Stretching zero-point energy of HCdCl

Consider the 2 bonds of HCdCl, leaving out all other motion: 1 is Cd–Cl (2.302 Å, a = 1.41 Å⁻¹); 2 is Cd–H (1.651 Å, a = 1.39 Å⁻¹). With Δrᵢ a bond's extension and aᵢ its Morse parameter, let xᵢ = aᵢΔrᵢ ∈ ℝ, pᵢ = −i∂/∂xᵢ and yᵢ = 1 − exp(−xᵢ). Wilson's kinetic matrix and B3LYP/def2-TZVPP force constants, rounded and without couplings under 0.4%, give symmetric matrices g and f. In cm⁻¹, H = p·gp + y·fy, with

p·gp = 1.25p₁² + 32.6p₂² − 0.58p₁p₂,
y·fy = 25700y₁² + 27100y₂² − 420y₁y₂.

Bound its lowest eigenvalue E. All claims are about this model, not about experiment.

Bounds, including any figure marked "at least" or "at most", are rounded outwards (lower ones down, upper ones up); within lower bounds, ε and d·η/2 are rounded up, and the bonds' energies down, while the full N is shrunk slightly. The percentages below come from the printed numbers.

Uncoupled, each bond would be a Morse oscillator with energy √(gᵢᵢfᵢᵢ) − gᵢᵢ/4, in all 178.9220 + 931.7755 = 1110.6975. Since |2gᵢⱼpᵢpⱼ| ≤ ε(gᵢᵢpᵢ² + gⱼⱼpⱼ²) for ε = |gᵢⱼ|/√(gᵢᵢgⱼⱼ), and likewise for f, paying for the cross terms leaves the shares (0.954, 0.954) of the gᵢᵢ and (0.992, 0.992) of the fᵢᵢ. So E ≥ 174.06 + 906.59 = 1080.65, and with one quantum in bond 1 the next level is at least 1426.99.

Completing a square with any vector field F(x) gives p·gp ≥ div F − F·g⁻¹F. Take F = N(y − η) for a matrix N with diagonal d, so that div F = Σdᵢ(1 − yᵢ), and put η = f⁻¹d/2. What remains is a quadratic form, and

E ≥ tr N − d·η/2 whenever f − Nᵀg⁻¹N ⪰ 0.

For N = diag(168.2, 928.8) that matrix has the pivots 3020, 2.54, and E ≥ 1097 − 8.26. The choice N = √(gf) makes the matrix vanish. Its trace is half the sum of the harmonic frequencies 358.0, 1880.1, which before their rounding is at least 1119.05424. It has d = (179.15, 939.91) and η = (0.00363, 0.0174), whose unrounded values give d·η/2 ≤ 8.48782. A rounded version that passes the test exactly is N = [179.14, −7.26; −12.78, 939.9], which gives 1110.552.

From above, take the product of exp(−bᵢ(1 − mᵢ)xᵢ + bᵢyᵢ), with b = (143.4, 28.83) and means ⟨y⟩ = m = (0.00363, 0.0174). Its energy is 551.052 (kinetic) + 551.103 (variances) + 8.517 (m·fm). Ritz's method multiplies it by polynomials in y. Each distance below is to the best opposite bound, 1110.566614 or 1110.566615, relative to the anharmonic correction 8.48782.

method | bound | distance | time
N diagonal | ≥ 1088.74 | 257% | 20 ms
N full (4 entries) | ≥ 1110.56642 | 0.0023% | 3 ms
degree 0 (1 function) | ≤ 1110.68 | 1.3% | 10 ms
degree 2 (6 functions) | ≤ 1110.5681 | 0.018% | 10 ms
degree 4 (15 functions) | ≤ 1110.566618 | 4.7×10⁻⁵% | 10 ms
degree 6 (28 functions) | ≤ 1110.566615 | 1.2×10⁻⁵% | 10 ms

Temple's inequality, with the variance 0.0001101 at degree 6 and the next level's bound 1426.99, gives E ≥ 1110.566614. That beats the full N. So 1110.566614 ≤ E ≤ 1110.566615 for HCdCl, and the uncoupled value is too high by at least 0.13.

Relative to the diagonal, bonds 1 and 2 are coupled by −0.045 in g and −0.008 in f, and their y's have correlation −0.014 in the Ritz state. Ignoring it costs at most 22 from below (N diagonal) and at most 0.12 from above (a product).

For other masses, recalculate the full N, and the Ritz value at degree 6 with b and m adapted to the new g. A deuteron on bond 2 makes g₂₂ = 16.45 and 842.24933 ≤ E ≤ 842.24972.

Gaps and ratios use the printed bounds unless stated. Intermediate decimals and uncertified values are each rounded from full precision. The final lower bound is from Temple's inequality. The rounded N that is printed proves less.